Using the spin of an open shell in a 2-RDM bound: 5 electrons in 5 orbitals of the cyclohexadienyl radical with its C5–H11 bond stretched to 2.55 Å

The cyclohexadienyl radical (C₆H₇, SMILES C1=C[CH]C=CC1, with its heavy atoms numbered from the left), with its C5–H11 bond stretched from 1.08 to 2.55 Å. Bond lengths in Å: C1–C2 1.36. We keep 5 electrons in 5 localized ROHF/6-31G orbitals of the doublet, and freeze the other 38. Filled in the mean field: 1 = σ(C5–H11), 2 = π(C1–C2). Half filled: 3 = p(C1) − p(C3) + p(C5). Empty: 4 = π*(C1–C2), 5 = σ*(C5–H11).

H = Σ h_pq E_pq + ½ Σ (pq|rs)(E_pq E_rs − δ_qr E_ps), where E_pq = a_p†a_q + b_p†b_q, and a and b annihilate up and down electrons. Our bounds are for this finite model, defined by these rounded integrals, with h_pq = h_qp, (pq|rs) = (qp|rs) = (rs|pq) and all others zero. All energies are in millihartree.
h11 = −1186, h22 = −1371, h33 = −1155, h44 = −999, h55 = −1089, h15 = −105, h23 = 19, h24 = 31, h34 = −21
(11|11) = 412, (11|22) = 136, (11|33) = 179, (11|44) = 136, (11|55) = 419, (22|22) = 414, (22|33) = 291, (22|44) = 430, (22|55) = 156, (33|33) = 341, (33|44) = 300, (33|55) = 213, (44|44) = 469, (44|55) = 156, (55|55) = 474
(13|13) = 4, (15|15) = 169, (23|23) = 57, (24|24) = 110, (34|34) = 56, (35|35) = 5
(11|15) = −23, (11|23) = −9, (11|24) = 10, (11|34) = −6, (22|15) = 35, (22|23) = 33, (22|24) = −39, (22|34) = 29, (33|15) = 59, (33|23) = −35, (33|24) = 15, (33|34) = −34, (44|15) = 35, (44|23) = 38, (44|24) = −41, (44|34) = 35, (55|15) = 35, (55|23) = −13, (55|24) = 12, (55|34) = −10
(12|13) = −1, (12|35) = −1, (13|14) = −1, (13|25) = −1, (13|35) = 4, (13|45) = −1, (14|35) = −1, (15|23) = −6, (15|24) = 4, (15|34) = −5, (23|24) = 25, (23|34) = 53, (24|34) = 29, (25|35) = −1, (35|45) = −1

How cheaply can we narrow the window on the energy E of the lowest doublet, and how much comes from its spin alone? The variational 2-RDM (two-electron reduced density matrix) lower bound, or bootstrap, is a semidefinite program. Its unknowns are the one- and two-body moments (expectation values), and it minimizes ⟨H⟩ under conditions that the true state meets. The moments that it finds, the minimizer, need not be those of any state. They can be taken real, and averaged over spin rotations and the changes of orbitals' signs that leave H unchanged. For an open shell, averaging over rotations makes the program smaller but the bound weaker. We start with the sum rules ⟨N⟩ = 5, ⟨E_pq N⟩ = 5⟨E_pq⟩ and ⟨S²⟩ = ¾, and with ⟨O†O⟩ ≥ 0 for every O that removes two electrons (the P condition), adds two (Q) or moves one (G). Our plan from the start is to take the state with Sz = S in place of the average over rotations. In the first step we compare that with some cheap conditions, and then we set a target for the gap. At each later step we try further conditions, going on to larger ones, up to a limit, if none gains much. We shortlist them by their results, and from that list keep the cheapest that meets the target, or else the cheapest that gains at least two thirds as much as the best.

For orbital 1, say, α1 = a1†a1, β1 = b1†b1, α1′ = 1 − α1, n1 = E11, m1 = 2 − n1, q1 = n1 − 1, S1 is its spin, and z1, s1 and d1 project on zero, single and double occupation. A configuration lists the number of electrons in each orbital. The upper bound comes from a trial state, here the lowest doublet eigenvector, at −4113.654. Its main configurations, with their weights rounded down, are 22100 81.9%, 02102 11.5%, 21110 2.5%, 20120 1.7%, 12101 1.0%, 01112 0.36%. Numbers are computed in floating point unless they are called proved. Proved bounds are rounded outwards. Unproved energies and gains can be off by 1 in their last digit, as we round them so that they add up. Working uses the printed numbers, an expectation value given without working uses the unrounded moments, and a 0 may be a small number rounded.

Step 1. P, Q and G give −4118.231, which leaves a gap of 4.577. We show a few of the moments, rounded, in units of 10⁻⁴. We mostly pick ones that differ a lot from the trial state's, or that a test below depends on.
moment | meaning | trial state | minimizer
d4 | π*(C1–C2) doubly occupied | 213 | 365
S1·S3 | spin correlation of σ(C5–H11) and orbital 3 | −71 | 138
S1·S5 | spin correlation of σ(C5–H11) and σ*(C5–H11) | −26 | −13
S3·S4 | spin correlation of orbital 3 and π*(C1–C2) | −154 | −297
S3·S5 | spin correlation of orbital 3 and σ*(C5–H11) | 18 | 420
E42 | an electron from π(C1–C2) to π*(C1–C2) | −46 | −50
E42² | a pair from π(C1–C2) to π*(C1–C2) | −2745 | −2982
Against the trial state, the minimizer changes the terms of H that move no electrons by +10.24. Among the others, it saves most on moving an electron from π(C1–C2) to π*(C1–C2) (−3.73), then a pair from π(C1–C2) to π*(C1–C2) (−2.60), then an electron from π(C1–C2) to orbital 3 (−2.41).

In this step we search separately for inequalities that involve the total spin, and reserve up to two numbered tests for them, even if other kinds of test promise more. To find the other numbered tests, we scan thousands of simple inequalities and equations at the minimizer, and pick a few that it breaks, favouring short ones with a large estimated gain.

(1) While σ*(C5–H11) holds one electron, the other orbitals have spin 0 or 1, to make ½ in all. Then S5·S = ½(S² + S5² − (S − S5)²) is ¾ or −¼. So S5·S ≤ ¾ s5.
⟨S5·S⟩ = ⟨¾ s5 + S1·S5 + S2·S5 + S3·S5 + S4·S5⟩ = ¾(173) + (−13) + (−8) + 420 + (−22) ≈ 507
⟨¾ s5 − S5·S⟩ = ¾(173) − 507 ≈ −377, which is impossible. The trial state gives 7.6.

(2) Let T = S1 + S5, the spin of σ(C5–H11) and σ*(C5–H11), and R = S − T. They must couple to spin ½, so T·S = ½(S² + T² − R²) is 0 if T² = 0, and otherwise has these ranges: T² = ¾, −¼ to ¾; T² = 2, −½ to 1. So T² − T·S ≥ 0.
⟨T·R⟩ = ⟨S1·S2 + S1·S3 + S1·S4 + S2·S5 + S3·S5 + S4·S5⟩ = −15 + 138 + 6 + (−8) + 420 + (−22) = 519
With T·S = T² + T·R, ⟨T² − T·S⟩ = ⟨−T·R⟩ = −519, which is impossible. The trial state gives 54.

(3) An odd number of electrons in orbital 3 leaves a net spin. With Y = q3 and T = S3 + 2 S4, Y + 2Tz is odd, so its square is at least 1, and averaging over rotations gives 3Y² + 4T² ≥ 3.
⟨Y²⟩ = ⟨1 − s3⟩ = 10000 − 9722 = 278
⟨T²⟩ = ⟨¾ s3 + 3 s4 + 4 S3·S4⟩ = ¾(9722) + 3(66) + 4(−297) = 6301.5
⟨3Y² + 4T² − 3⟩ = 3(278) + 4(6301.5) − 30000 = −3960, which is impossible. The trial state gives 1388.

Erdahl's T1 condition is ⟨O†O + OO†⟩ ≥ 0 for any sum O of products of three annihilators. The three-body terms cancel. T2 is like T1, but for products of a creator followed by two annihilators. Braces limit O to some orbitals. Doublet or quartet limits O to that spin.
A condition's cost is its number of Lagrange multipliers: one for an equation or inequality, and r(r + 1)/2 for each spin block with r rows, which makes 1000 for P, Q and G. Its least eigenvalue is that of its matrix at the current minimizer, in the moments' units, with a row for each distinct product of operators. Its gain is the rise in the bound when we add it and solve again.
Instead of averaging over rotations, we can take the member |ψ⟩ of the multiplet with Sz = S. Its up and down moments are then separate unknowns, the sum rules say that N↑ − 3, N↓ − 2 and S₊ = Σ a_p†b_p annihilate it, and each block has one change in Sz instead of one spin.
To search for good orbitals for a type of condition, we estimate the gains of many choices, solve with up to three of the most promising, and list the best. Other candidates may just take the orbitals of a numbered test. In all we solve with 12 conditions, and list 8.
condition | cost | least eigenvalue | gain
(1) alone | 1 | – | 0.457
(2) alone | 1 | – | 1.202
(2) for every choice of orbitals | 10 | – | 1.220
(3) for every choice of orbitals | 20 | – | 1.302
quartet T1 | 55 | −209 | 1.910
T1 on {1,2,3,4} | 220 | −207 | 3.573
T2 on {2,3,4} | 423 | −272 | 3.322
P, Q and G for Sz = S | 2795 | – | 3.882
Taking Sz = S gains most in this table, but we put a low cap on the others' cost. Adding all of T1 instead would gain 4.402 at a cost of 875. As planned, we take Sz = S from now on, and the gap falls to 0.695. We set a target of 0.05.

Step 2.
moment | meaning | trial state | minimizer
z2 | π(C1–C2) empty | 212 | 223
m1q3 | holes in σ(C5–H11) times excess electrons in orbital 3 | −4 | −102
n4n5 | electrons in π*(C1–C2) times electrons in σ*(C5–H11) | 193 | 551
α3 − β3 | spin density of orbital 3 | 9489 | 9407
α5 − β5 | spin density of σ*(C5–H11) | 97 | 162

(4) In a doublet, the spins of π(C1–C2) and π*(C1–C2) are correlated equally along every axis, since 3 S2z S4z − S2·S4 has spin 2, which can't couple ½ to ½.
⟨3 S2z S4z − S2·S4⟩ = ⟨−½ α2′α4 + ½ β2′α4 + ½ α2′β4 + a2†b4†b2a4 − ½ β2′β4⟩ = −½(270) + ½(425) + ½(211) + (−50) − ½(278) = −6, which is impossible.

(5) This tests the amplitude for moving an electron from π(C1–C2) to π*(C1–C2) with the T2 operators u = b2†a2a4, v = b3†a2a3 and w = b4†a2a3, writing (u,v) for ⟨u†v + vu†⟩.
(u,u) = ⟨α2β2′α4 + α2′β2α4′⟩ = ⟨α2′ − α2′β2′ − α2′α4 + β2′α4⟩ = 270 − 223 − 270 + 425 = 202
(v,v) = ⟨α2α3β3′ + α2′α3′β3⟩ = ⟨α3 − α2′α3 + α2′β3 − α3β3⟩ = 9700 − 241 + 39 − 20 = 9478
(w,w) = ⟨α2α3β4′ + α2′α3′β4⟩ = ⟨α3 − α2′α3 + α2′β4 − α3β4⟩ = 9700 − 241 + 211 − 237 = 9433
(u,v) = ⟨−a4†b3†b2a3⟩ = 1387
(u,w) = ⟨−a4†b4†b2a3⟩ = 343
(v,w) = ⟨b4†b3α2′ − b4†b3α3⟩ = 44 − 65 = −21
For O = 20u − 3v − w, (O,O) = 400(202) + 9(9478) + 9433 − 120(1387) − 40(343) + 6(−21) = −4751, which is impossible. The trial state gives 1194.

(6) An orbital that is empty or doubly occupied acts as a spin ½ (Anderson's pseudospin), which adding a pair flips. W = ¼[(n1 − 1)(n3 − 1) − (E13² + E31²)] is a product of the pseudospins of σ(C5–H11) and orbital 3. It is ¼ or −¾ if neither is singly occupied, and otherwise 0. So W ≤ ¼(1 − s3).
⟨¼(1 − s3) − W⟩ = ⟨½ − ¼ α1′ − ¼ β1′ − ½ α3 − ½ β3 + ¼ α1′α3 + ¼ β1′α3 + ¼ α1′β3 + ¼ β1′β3 + ½ α3β3 + a3†b3†b1a1⟩ = 5000 − ¼(1303) − ¼(1311) − ½(9700) − ½(293) + ¼(1174) + ¼(1085) + ¼(77) + ¼(176) + ½(20) + (−7) = −19, which is impossible. The trial state gives 11.3. Mixing in 19/30.3 ≈ 63% of the trial state would repair it, so alone it can close at most that much of the gap.

Three sets in braces give the orbitals for each of O's three factors. We can ask that a few orbitals have a positive reduced density matrix, with only the electron numbers and spins that the other orbitals can complete. Its higher moments are new unknowns, shared with any other condition on those orbitals. Spin-resolved P, Q and G count only the part of O|ψ⟩ whose spin equals its Sz = M ≥ 0. With O′ = [S₊, O] and O″ = [S₊, O′], its squared norm is ⟨O†O⟩ − ⟨O′†O′⟩/(2M + 2) + ⟨O″†O″⟩/(2(2M + 2)(2M + 3)). The quadrupole sum rules say that all two-body operators of spin 2 have zero expectation in a doublet. The Brillouin conditions are ⟨[H, E_pq]⟩ = 0, which holds in any eigenstate.
We solve with 19 conditions, and list 12. From a long list like this one we also drop some at random, but never the best of all.
condition | cost | least eigenvalue | gain
(6) alone | 1 | – | 0.010
Brillouin conditions | 10 | – | 0.000
(6) for every choice of orbitals | 20 | – | 0.010
quadrupole sum rules | 55 | – | 0.169
(5) for every choice of orbitals | 60 | – | 0.125
density matrix of {2,3,4} | 205 | – | 0.428
spin-resolved Q | 380 | −108 | 0.035
spin-resolved P | 380 | −111 | 0.048
T2 on {2,3,4}†{2}{3,4} | 384 | −16 | 0.217
T1 on {1,2,3,4} | 620 | −43 | 0.429
T1 on {2,3}{3,4}{1,3,5} | 706 | −96 | 0.496
spin-resolved G | 1600 | −126 | 0.257
Nothing comes from the Brillouin conditions, since P, Q and G are the same in any orbitals, so that no rotation of the minimizer can lower its energy. We keep the density matrix of {2,3,4}, and the gap falls to 0.267.

Step 3.
moment | meaning | trial state | minimizer
n4n5 | electrons in π*(C1–C2) times electrons in σ*(C5–H11) | 193 | 535
q3n5 | excess electrons in orbital 3 times electrons in σ*(C5–H11) | −4 | −88
α3 − β3 | spin density of orbital 3 | 9489 | 9472
α5 − β5 | spin density of σ*(C5–H11) | 97 | 108
E31E53 | electrons from σ(C5–H11) to orbital 3 and from orbital 3 to σ*(C5–H11) | −1412 | −1638

(7) X = α3 + β5 − α1′ takes integer values, so X(X − 1) ≥ 0.
⟨½X(X − 1)⟩ = ⟨α1′ − α1′α3 − α1′β5 + α3β5⟩ = 1297 − 1165 − 1228 + 1085 = −11, which is impossible. The trial state gives 5.5.

(8) This tests the amplitude for moving an electron from σ(C5–H11) to σ*(C5–H11) with the T2 operators u = a1†b1b5 and v = a3†b1b3.
(u,u) = ⟨α1′β1β5 + α1β1′β5′⟩ = ⟨β1′ − α1′β1′ + α1′β5 − β1′β5⟩ = 1275 − 1228 + 1228 − 1232 = 43
(v,v) = ⟨β1α3′β3 + β1′α3β3′⟩ = ⟨β3 + β1′α3 − β1′β3 − α3β3⟩ = 262 + 1086 − 146 − 21 = 1181
(u,v) = ⟨−a3†b5†b3a1⟩ = 256
For O = 5u − v, (O,O) = 25(43) + 1181 − 10(256) = −304, which is impossible. The trial state gives 220.

We solve with 19 conditions, and list 12.
condition | cost | least eigenvalue | gain
Brillouin conditions | 10 | – | 0.000
(7) for every choice of orbitals | 30 | – | 0.001
quadrupole sum rules | 55 | – | 0.050
(8) for every choice of orbitals | 60 | – | 0.018
T2 on {1,3}†{1}{3,5} | 176 | −17 | 0.026
density matrix of {1,3,5} | 205 | – | 0.075
spin-resolved Q | 380 | −66 | 0.011
spin-resolved P | 380 | −115 | 0.020
T1 on {1,2,3,5} | 620 | −67 | 0.122
T2 on {1,5}†{2,3,4}{2,3,4} | 642 | −72 | 0.199
T1 on {2,3}{3,4}{1,3,5} | 706 | −69 | 0.163
spin-resolved G | 1600 | −111 | 0.055
We keep T2 on {1,5}†{2,3,4}{2,3,4}, and the gap falls to 0.068.

Step 4. The unit is now 10⁻⁶.
moment | meaning | trial state | minimizer
m1n5 | holes in σ(C5–H11) times electrons in σ*(C5–H11) | 500609 | 500987
α1 − β1 | spin density of σ(C5–H11) | −2472 | −2283
α4 − β4 | spin density of π*(C1–C2) | 21346 | 21119
S4·S5 | spin correlation of π*(C1–C2) and σ*(C5–H11) | −53 | −265
E42² | a pair from π(C1–C2) to π*(C1–C2) | −274496 | −275077
Against the trial state, the minimizer changes the terms of H that move no electrons by +0.099. Among the others, it saves most on moving a pair from π(C1–C2) to π*(C1–C2) (−0.064), then two electrons from σ(C5–H11) and π(C1–C2) to orbital 3 and σ*(C5–H11) (−0.037), then an electron from σ(C5–H11) to σ*(C5–H11) (−0.034).

(9) In a doublet, the spins of σ(C5–H11) and π*(C1–C2) are correlated equally along every axis, since S1·S4 − 3 S1z S4z has spin 2, which can't couple ½ to ½.
⟨S1·S4 − 3 S1z S4z⟩ = ⟨½ α1′α4 − ½ β1′α4 − ½ α1′β4 − a1†b4†b1a4 + ½ β1′β4⟩ = ½(6418) − ½(6983) − ½(3936) − 81 + ½(4108) = −277.5, which is impossible.

(10) X = α5 + β5 − α1′ takes integer values, so X(X − 1) ≥ 0.
⟨½X(X − 1)⟩ = ⟨α1′ − α1′α5 − α1′β5 + α5β5⟩ = 129089 − 129089 − 122554 + 122544 = −10, which is impossible. The trial state gives 0.5.

T2′ extends T2 by letting each of its two squares add its own single annihilators, on any of the same orbitals, to O.
We solve with 16 conditions, and list 11.
condition | cost | least eigenvalue | gain
(10) alone | 1 | – | 0.000
quadrupole sum rules | 55 | – | 0.020
T1 on {1}{3,5}{1,4,5} | 168 | −329 | 0.012
density matrix of {1,3,5} | 205 | – | 0.012
T2′ on {1,2} | 216 | 3910 | 0.000
T2 on {2,3,4}†{1,5}{1,5} | 252 | −826 | 0.036
spin-resolved Q | 380 | −61 | 0.000
spin-resolved P | 380 | −37 | 0.001
T1 on {2,3,4,5} | 620 | −58 | 0.008
T1 on {2,3}{3,4}{1,3,5} | 706 | −10 | 0.000
spin-resolved G | 1600 | −1397 | 0.005
The last addition has cut the gain of spin-resolved P from 0.020 to 0.001. We keep the quadrupole sum rules, and the gap falls to 0.048.

That meets the target. All three spin-resolved conditions and the quadrupole sum rules, in place of our additions, would leave 0.303. Leaving out each addition in turn would lose 0.053, 0.169 and 0.020. For comparison, P, Q and G for Sz = S would leave 0.025 with all of T1 at a cost of 2660, or 0.003 with all of T2′ at a cost of 36960.

For the conditions that we kept, the Lagrange multipliers write H as a constant plus terms with nonnegative expectation values (a sum-of-squares certificate, too long to print). Rounding them and the trial state, checking in exact arithmetic and rounding the result outwards proves −4113.703 ≤ E ≤ −4113.654.
Evaluating the certificate in the trial state shows where the remaining gap is, rounded so as to add up: 0.005 in P, 0.002 in Q, 0.021 in G, 0.003 in the density matrix of {2,3,4} and 0.017 in T2 on {1,5}†{2,3,4}{2,3,4}. The other condition has under 0.001.